The low levels of LiH₂⁴⁺ as a bent triatomic

Nuclei 1–3, of charges 3, 1, 1, are fixed in the xy plane with R₁₂ = 3, R₂₃ = 4.5 and an angle of 45° at 2, which the x axis bisects. An electron in ℝ³, at distances r₁, r₂, r₃ from them, has H = −½Δ − 3/r₁ − 1/r₂ − 1/r₃ in atomic units. Which levels lie below −1.28, and in what order?

Bounds are rounded outwards (lower ones down, upper ones up). Gaps come from the printed bounds, as does the estimate's percentage error, which is rounded down.

The point group is Cs, and no two sites are equivalent. Its 2 symmetry sectors are named here by a function that belongs to each, about the centroid, (s) being the invariant one. The second level of (s) is called 2(s). One s orbital on each of the 3 sites spans 3×(s), and the 9 p orbitals span 6×(s) and 3×(z).

Charge 3 alone has shells at −9/2, −9/8 and −1/2, and the others add −0.647 at its site. First-order perturbation theory within each shell is uncertified, and its states needn't resemble the true ones. Matched to each sector's levels by rank, it puts 1(s) near −5.147, 2(s) near −1.913, 3(s) near −1.792, 1(z) near −1.727, 4(s) near −1.637, 5(s) near −1.235 and 6(s) near −1.169.

By Birman–Schwinger, the levels below −(1.6)²/2 are as many as the eigenvalues above 1.6 of Σ ZᵢPᵢₙ/n, where Zᵢ is site i's charge and Pᵢₙ projects on its shell n of Sturmians (hydrogen orbitals with exponent 1.6) in the inner product of −½Δ + 1.28. Past shell N, replacing 1/n by 0 can only lower that count, and by 1/(N+1) only raise it. The larger count is finite once 5/(N+1) < 1.6, from N = 3 on. Interval arithmetic gives these numbers of levels in each sector, and of states in all:
N | (s) | (z) | states | time
2 | ≥3 | ≥0 | ≥3 | 4 ms
3 | 3–7 | 1 | 4–8 | 9 ms
4 | 4–6 | 1 | 5–7 | 10 ms
6 | 6 | 1 | 7 | 30 ms
So exactly 7 states, not counting spin, lie below −1.28.

Moving the exponent from 1.6 until a count changes encloses each level E.
level | N=4 (0.1 s) | N=8 (0.4 s) | N=12 (4.2 s) | functions | last gap/(−E)
1(s) | [−5.79, −4.52] | [−5.30, −4.93] | [−5.21, −5.06] | 1092 | 3%
2(s) | [−2.11, −1.82] | [−2.006, −1.947] | [−1.989, −1.965] | 1092 | 1%
3(s) | [−1.97, −1.61] | [−1.878, −1.847] | [−1.8704, −1.8616] | 1092 | 0.5%
4(s) | [−1.84, −1.36] | [−1.689, −1.605] | [−1.666, −1.632] | 1092 | 2%
5(s) | [−1.70, −1.13] | [−1.503, −1.442] | [−1.488, −1.470] | 1092 | 1%
6(s) | [−1.66, −1.10] | [−1.46, −1.34] | [−1.426, −1.384] | 1092 | 3%
1(z) | [−1.86, −1.49] | [−1.752, −1.713] | [−1.7433, −1.7333] | 858 | 0.6%
Of 6 pairs of levels in different sectors, these columns order 1, 6 and 6. N = 12 proves 1(s) < 2(s) < 3(s) < 1(z) < 4(s) < 5(s) < 6(s).

The first excitation, to 2(s), costs between 3.07 and 3.25. Among the pairs of levels in different sectors that the first-order estimate orders, these bounds confirm 6 and reverse none. The estimate −1.169 for 6(s) is at least 15% too high.

With all lengths times 0.5, N = 12 gives 1(s) in [−5.823, −5.775], 2(s) in [−2.739, −2.724], 3(s) in [−2.5867, −2.5827], 1(z) in [−2.1925, −2.1906], 4(s) in [−1.990, −1.975], 5(s) in [−1.5134, −1.5087] and 6(s) in [−1.3977, −1.3959]. So these levels have the same order at both sizes.